# Completing a square for each off-diagonal term: 4 electrons in 4 orbitals of CrHO⁺ with its Cr–H bond stretched to 2.20 Å

CrHO⁺, linear at the metal, with its Cr–H bond stretched from 1.65 to 2.20 Å. It lies along z. Bond lengths in Å: Cr–O 1.59. We keep 4 electrons in 4 localized ROHF/def2-SVP orbitals of the triplet, and freeze the other 28. Filled in the mean field: 1 = πx(Cr–O). Half filled: 2 = s(H), 3 = dxy(Cr). Empty: 4 = πx*(Cr–O).

H = Σ h_pq E_pq + ½ Σ (pq|rs) (E_pq E_rs − δ_qr E_ps), where E_pq = a†_p↑ a_q↑ + a†_p↓ a_q↓. It is defined by these rounded integrals, in units of 10 millihartree, with h_pq = h_qp and (pq|rs) = (qp|rs) = (rs|pq). Any others are zero.
h11 = −188, h22 = −141, h33 = −176, h44 = −177, h14 = −4
(11|11) = 64, (11|22) = 17, (11|33) = 36, (11|44) = 44, (22|22) = 61, (22|33) = 25, (22|44) = 25, (33|33) = 80, (33|44) = 66, (44|44) = 66
(14|14) = 11, (34|34) = 3
(11|14) = −12, (22|14) = 3, (33|14) = 13, (44|14) = 9
(13|34) = 1

Proved bounds are rounded outwards, the gaps between them come from the printed numbers, and a number after “at most” is rounded up. Means, estimates and other approximate numbers below are rounded one at a time, so a list of them can miss its exact total in the last digit, and one that shows as zero may just be small. The bounds and gains that are used to compare choices come from unrounded coefficients, so a proof with rounded ones can differ from them. Choices that are combined are tuned again together, so their gains do not simply add.

The aim is to bound the lowest energy E with three up and one down electron from below, by using the Cauchy–Schwarz inequality to trade every term that moves electrons for terms that only count them.

## A trial state

H is small enough to diagonalize numerically, so we use the ground state and its energy to choose a short trial state, allowing up to nine configurations and 30 determinants in all. For an upper bound, mix these configurations, where |2↑↑0⟩ means a†_1↑ a†_1↓ a†_2↑ a†_3↑ acting on the vacuum, and so on:
φ1 = |2↑↑0⟩
φ2 = |0↑↑2⟩
φ3 = |↑↑↑↓⟩ + |↑↑↓↑⟩ − 2|↓↑↑↑⟩
The determinant |2↑↑0⟩ has the energy −2·188 − 141 − 176 + 64 + 2·17 + 2·36 + 25 = −498. By the Slater–Condon rules, the lower triangle of ⟨φi|H + 498|φj⟩ is
φ1: 0
φ2: 11, 97
φ3: −3, 63, 189
Take ψ = 100 φ1 − 15 φ2 + 6 φ3. Then ⟨ψ|H + 498|ψ⟩ = −19311 and ⟨ψ|ψ⟩ = 10441, so E ≤ −498 − 19311/10441 ≤ −499.84.

## The terms to pay for

Write a1 = a_1↑ and b1 = a_1↓, x1 = a1†a1 and y1 = b1†b1 for their occupations, x1′ = 1 − x1, and so on. Let D be the part of H that is diagonal in these occupations. Measured from −498, D has the values
|2↑↑0⟩ 0, |2↑0↑⟩ 4, |↑↓↑↑⟩ 15, |↑↑↓↑⟩ 18, |↑↑02⟩ 25, |↓↑↑↑⟩ 26, |↑20↑⟩ 29, |↑↑↑↓⟩ 29, |↑2↑0⟩ 33, |↑↑20⟩ 36, |20↑↑⟩ 45, |02↑↑⟩ 87, |↑0↑2⟩ 88, |↑02↑⟩ 95, |0↑↑2⟩ 97, |0↑2↑⟩ 112

The amplitude of a single hop can depend on the other occupations. Wherever the hop can act, we can rewrite it by using x + x′ = 1 and the fixed numbers of electrons: the x′ add up to 1 and the y add up to 1. We choose the form whose pieces will be cheapest, which usually means factors that are rarely 1 in ψ:
a4†a1: −4 − 12 y1 + 3 x2 + 3 y2 + 12 x3 + 13 y3 + 9 y4 becomes −y1 + 14 y2 + 24 y3 + 20 y4
b4†b1: −4 − 12 x1 + 3 x2 + 3 y2 + 13 x3 + 12 y3 + 9 x4 becomes 21 x1′ + 6 x2′ − 4 x3′

The rest of H is then Σ t (X + X†), with these terms.

| term | X | t | 2t ⟨X⟩ in ψ |
| --- | --- | --- | --- |
| 1 | a1†b4†b3a3 | 1 | 0.00 |
| 2 | a4†b1†b3a3 | 1 | 0.00 |
| 3 | a1†b4†b1a4 | 11 | 0.15 |
| 4 | a3†b4†b3a1 | 1 | −0.02 |
| 5 | a4†b3†b1a3 | 1 | −0.11 |
| 6 | a3†b4†b3a4 | 3 | −0.02 |
| 7 | a4†b4†b1a1 | 11 | −3.16 |
| 8 | a4†b4†b3a3 | 3 | 0.00 |
| 9 | y1a4†a1 | −1 | −0.23 |
| 10 | y2a4†a1 | 14 | 0.00 |
| 11 | y3a4†a1 | 24 | 0.00 |
| 12 | y4a4†a1 | 20 | −0.34 |
| 13 | x1′b4†b1 | 21 | −0.72 |
| 14 | x2′b4†b1 | 6 | 0.00 |
| 15 | x3′b4†b1 | −4 | 0.00 |

## Choosing how to factor each term

If X = ±A†B, and α and β are positive with αβ ≥ t², then
α A†A + β B†B + t (X + X†) = (αA ± tB)†(αA ± tB)/α + (β − t²/α) B†B ≥ 0.
So the term can be traded for −α A†A − β B†B, which is diagonal. In a state where these two have the means p and q, the best ratio is α/β = q/p, and the trade costs 2|t| √(pq). We want the factoring with the smallest pq, among those with at most two fermion operators in each factor. To estimate p and q, use ψ, adding 0.001 to the probability of every determinant, without normalizing again, so that none is free.

Term 5, a4†b3†b1a3:
(b3a4)†(b1a3): ⟨x4y3⟩ ≈ 0.0064 and ⟨x3y1⟩ ≈ 0.9746, which costs about 0.16
−(b1†a4)†(b3†a3): ⟨x4y1′⟩ ≈ 0.034 and ⟨x3y3′⟩ ≈ 1.006, which costs about 0.37
(a3†a4)†(b3†b1): ⟨x3′x4⟩ ≈ 0.007 and ⟨y1y3′⟩ ≈ 0.976, which costs about 0.17
(b1†b3)†(a4†a3): ⟨y1′y3⟩ ≈ 0.0074 and ⟨x3x4′⟩ ≈ 0.9652, which costs about 0.17
−(a3†b3)†(a4†b1): ⟨x3′y3⟩ ≈ 0.0044 and ⟨x4′y1⟩ ≈ 0.9588, which costs about 0.13
(a3†b1†)†(a4†b3†): ⟨x3′y1′⟩ ≈ 0.0064 and ⟨x4′y3′⟩ ≈ 0.9642, which costs about 0.16
Take −(a3†b3)†(a4†b1).

Term 7, a4†b4†b1a1:
(b4a4)†(b1a1): ⟨x4y4⟩ ≈ 0.0245 and ⟨x1y1⟩ ≈ 0.9608, which costs about 3.38
−(b1†a4)†(b4†a1): ⟨x4y1′⟩ ≈ 0.034 and ⟨x1y4′⟩ ≈ 0.970, which costs about 4.00
(a1†a4)†(b4†b1): ⟨x1′x4⟩ ≈ 0.0393 and ⟨y1y4′⟩ ≈ 0.9756, which costs about 4.31
(b1†b4)†(a4†a1): ⟨y1′y4⟩ ≈ 0.029 and ⟨x1x4′⟩ ≈ 0.965, which costs about 3.68
−(a1†b4)†(a4†b1): ⟨x1′y4⟩ ≈ 0.0225 and ⟨x4′y1⟩ ≈ 0.9588, which costs about 3.23
(a1†b1†)†(a4†b4†): ⟨x1′y1′⟩ ≈ 0.0245 and ⟨x4′y4′⟩ ≈ 0.9608, which costs about 3.38
Take −(a1†b4)†(a4†b1).

Term 9, y1a4†a1:
(b1a4)†(b1a1): ⟨x4y1⟩ ≈ 0.0168 and ⟨x1y1⟩ ≈ 0.9608, which costs about 0.25
−(a1†b1)†(a4†b1): ⟨x1′y1⟩ ≈ 0.015 and ⟨x4′y1⟩ ≈ 0.959, which costs about 0.24
(y1)†(a4†a1): ⟨y1⟩ ≈ 0.976 and ⟨x1x4′⟩ ≈ 0.965, which costs about 1.94
(a1†a4)†(y1): ⟨x1′x4⟩ ≈ 0.039 and ⟨y1⟩ ≈ 0.976, which costs about 0.39
Take −(a1†b1)†(a4†b1).

Term 13, x1′b4†b1:
(a1†b4)†(a1†b1): ⟨x1′y4⟩ ≈ 0.0225 and ⟨x1′y1⟩ ≈ 0.0148, which costs about 0.77
−(a1†b1†)†(a1†b4†): ⟨x1′y1′⟩ ≈ 0.0245 and ⟨x1′y4′⟩ ≈ 0.0168, which costs about 0.85
(x1′)†(b4†b1): ⟨x1′⟩ ≈ 0.03934 and ⟨y1y4′⟩ ≈ 0.97555, which costs about 8.23
(b1†b4)†(x1′): ⟨y1′y4⟩ ≈ 0.0290 and ⟨x1′⟩ ≈ 0.0393, which costs about 1.42
Take (a1†b4)†(a1†b1).

## Balancing the squares

Factor the other terms by the same rule. The bound will be the lowest value of what is left of D, so no determinant may be lowered too far. Each proof is tuned with a small margin for rounding and a slight preference for small α and β, which can lower its bound a little. With the ratios that suit ψ, |↑↑↑↓⟩ would be left at about −39.1. Shifting the ratios numerically, to make the lowest value as high as possible, gives these.

| term | t | X | α A†A | β B†B | slack in ψ |
| --- | --- | --- | --- | --- | --- |
| 1 | 1 | −(a3†b4)†(a1†b3) | x3′y4 | x1′y3 | 0.00 |
| 2 | 1 | −(a3†b1)†(a4†b3) | x3′y1 | x4′y3 | 0.00 |
| 3 | 11 | −(a4†b4)†(a1†b1) | 12.8 x4′y4 | 9.46 x1′y1 | 0.33 |
| 4 | 1 | −(a1†b4)†(a3†b3) | 0.44 x1′y4 | 2.3 x3′y3 | 0.00 |
| 5 | 1 | −(a3†b3)†(a4†b1) | 10 x3′y3 | 0.1 x4′y1 | 0.02 |
| 6 | 3 | −(a4†b4)†(a3†b3) | 1.14 x4′y4 | 7.94 x3′y3 | 0.01 |
| 7 | 11 | −(a1†b4)†(a4†b1) | 49 x1′y4 | 2.47 x4′y1 | 0.26 |
| 8 | 3 | −(a3†b4)†(a4†b3) | 3 x3′y4 | 3 x4′y3 | 0.00 |
| 9 | −1 | −(a1†b1)†(a4†b1) | 3.3 x1′y1 | 0.31 x4′y1 | 0.11 |
| 10 | 14 | −(a1†b2)†(a4†b2) | 14 x1′y2 | 14 x4′y2 | 0.00 |
| 11 | 24 | −(a1†b3)†(a4†b3) | 24 x1′y3 | 24 x4′y3 | 0.00 |
| 12 | 20 | −(a1†b4)†(a4†b4) | 22.4 x1′y4 | 17.86 x4′y4 | 0.20 |
| 13 | 21 | (a1†b4)†(a1†b1) | 27.6 x1′y4 | 15.98 x1′y1 | 0.09 |
| 14 | 6 | (a2†b4)†(a2†b1) | 6 x2′y4 | 6 x2′y1 | 0.00 |
| 15 | −4 | (a3†b4)†(a3†b1) | 4 x3′y4 | 4 x3′y1 | 0.00 |

What is left of D is
|2↑↑0⟩ −2.88, |2↑0↑⟩ −1, |↑↓↑↑⟩ 15, |↑↑↓↑⟩ −2.24, |↑↑02⟩ 17, |↓↑↑↑⟩ −2.74, |↑20↑⟩ 29, |↑↑↑↓⟩ −2.8, |↑2↑0⟩ 19, |↑↑20⟩ 8, |20↑↑⟩ 39, |02↑↑⟩ 73, |↑0↑2⟩ 82, |↑02↑⟩ 95, |0↑↑2⟩ −2.44, |0↑2↑⟩ 87
Its lowest value gives E ≥ −498 − 2.88 = −500.88. That is at most 1.04 below the upper bound. The slacks in the table account for 1.02, and determinants that are left above the lowest for 0.01. Rounding accounts for the remaining 0.01.

## Looking for better squares

No ratios can do much better with these squares, because they can't rule out a mixture of determinants with about these probabilities, in which the terms lower the energy by as much as the squares allow:
|2↑↑0⟩ 0.829, |↑↑↓↑⟩ 0.0074, |↓↑↑↑⟩ 0.071, |↑↑↑↓⟩ 0.052, |0↑↑2⟩ 0.041
These are rounded, and any under 0.000001 are left out, so they may not add up to exactly 1.

A new square can help only if it rules that mixture out.
- Another factoring can help only if its pq is smaller for the mixture.
- Putting 1 = a†a + aa† between A† and B, for any spin orbital, gives factors with one more fermion operator, which lower fewer determinants.
- A square of two products lets its term lower the energy, whatever its sign in ψ. If the term doesn't really lower the energy, add a third product that cancels the other two on ψ. Its cross terms change other terms' coefficients.

For each term, we scan all the other factorings, and all the ways to insert 1 just once in its present factoring, to find which cost least for the mixture. We also scan the terms' factors for a third product that cancels well. The candidates are the most promising few of each kind, judged by their costs and by the terms' signs in ψ.

With the best unrounded ratios, the squares so far give about −500.83. Here are the candidates that the scan picks, with costs from the unrounded probabilities, and each with the rise from that when all the ratios are balanced again (computed, not proved).
1. Factor some of term 1 as (b4a1)†(b3a3). Its cost for the mixture goes from 0.00 to 0.00. Rise: 0.00.
2. Factor some of term 2 as (b1a4)†(b3a3). Its cost for the mixture goes from 0.00 to 0.00. Rise: 0.00.
3. Square a4†b4 − a1†b1 − 1.2 a1†b4 for term 3. That term's full cost for the mixture is 1.33, and it contributes 0.15 in ψ. Rise: 0.98.
4. Square a1†b4 − a4†b4 + 0.75 a1†b1 for term 12. That term's full cost for the mixture is 1.84, and it contributes −0.34 in ψ. Rise: 0.98.
5. Square a1†b4 + a1†b1 − 0.03 a4†b1 for term 13. That term's full cost for the mixture is 2.26, and it contributes −0.72 in ψ. Rise: 0.00.
We add them in turn, largest rise first, and keep up to four that each gain more than 0.03 plus 6% of the gap to the upper bound, both alone and on top of those already kept. If together they close less than 15% of that gap, we keep none.
Take candidate 4, for a bound of about −499.85.

We scan again, and try five candidates, but none raises the bound by as much as 0.01 (computed, not proved).

## The improved proof

With |A|² = A†A, subtract
20|a1†b4 − a4†b4 + 0.75 a1†b1|², which takes 20 x1′y4 + 20 x4′y4 + 11.25 x1′y1 from D
That leaves t = −4 for term 3, t = 0 for term 12 and t = 6 for term 13.

| term | t | X | α A†A | β B†B | slack in ψ |
| --- | --- | --- | --- | --- | --- |
| 1 | 1 | −(a3†b4)†(a1†b3) | x3′y4 | x1′y3 | 0.00 |
| 2 | 1 | −(a3†b1)†(a4†b3) | x3′y1 | x4′y3 | 0.00 |
| 3 | −4 | −(a4†b4)†(a1†b1) | 7.75 x4′y4 | 2.07 x1′y1 | 0.00 |
| 4 | 1 | −(a1†b4)†(a3†b3) | 0.46 x1′y4 | 2.2 x3′y3 | 0.00 |
| 5 | 1 | −(a3†b3)†(a4†b1) | 14 x3′y3 | 0.08 x4′y1 | 0.01 |
| 6 | 3 | −(a4†b4)†(a3†b3) | 3.02 x4′y4 | 2.99 x3′y3 | 0.00 |
| 7 | 11 | −(a1†b4)†(a4†b1) | 72.8 x1′y4 | 1.67 x4′y1 | 0.01 |
| 8 | 3 | −(a3†b4)†(a4†b3) | 3 x3′y4 | 3 x4′y3 | 0.00 |
| 9 | −1 | −(a1†b1)†(a4†b1) | 7.5 x1′y1 | 0.14 x4′y1 | 0.01 |
| 10 | 14 | −(a1†b2)†(a4†b2) | 14 x1′y2 | 14 x4′y2 | 0.00 |
| 11 | 24 | −(a1†b3)†(a4†b3) | 24 x1′y3 | 24 x4′y3 | 0.00 |
| 13 | 6 | (a1†b4)†(a1†b1) | 5.25 x1′y4 | 6.87 x1′y1 | 0.00 |
| 14 | 6 | (a2†b4)†(a2†b1) | 6 x2′y4 | 6 x2′y1 | 0.00 |
| 15 | −4 | (a3†b4)†(a3†b1) | 4 x3′y4 | 4 x3′y1 | 0.00 |

What is left of D is
|2↑↑0⟩ −1.89, |2↑0↑⟩ −1, |↑↓↑↑⟩ 15, |↑↑↓↑⟩ −1.19, |↑↑02⟩ 17, |↓↑↑↑⟩ −1.69, |↑20↑⟩ 29, |↑↑↑↓⟩ −1.77, |↑2↑0⟩ 19, |↑↑20⟩ 8, |20↑↑⟩ 39, |02↑↑⟩ 73, |↑0↑2⟩ 82, |↑02↑⟩ 95, |0↑↑2⟩ −1.51, |0↑2↑⟩ 87
Its lowest value gives E ≥ −498 − 1.89 = −499.89. That is at most 0.05 below the upper bound. The slacks in the table account for 0.03, the squares of three products for 0.00, and determinants that are left above the lowest for 0.01. Rounding accounts for the remaining 0.01.

## Result

So −499.89 ≤ E ≤ −499.84 is proved for this Hamiltonian. The window is 0.05 wide (about 0.50 millihartree), against the 1.84 by which the upper bound lies below the lowest determinant. Diagonalizing in floating point gives E ≈ −499.85, which isn't part of the proof.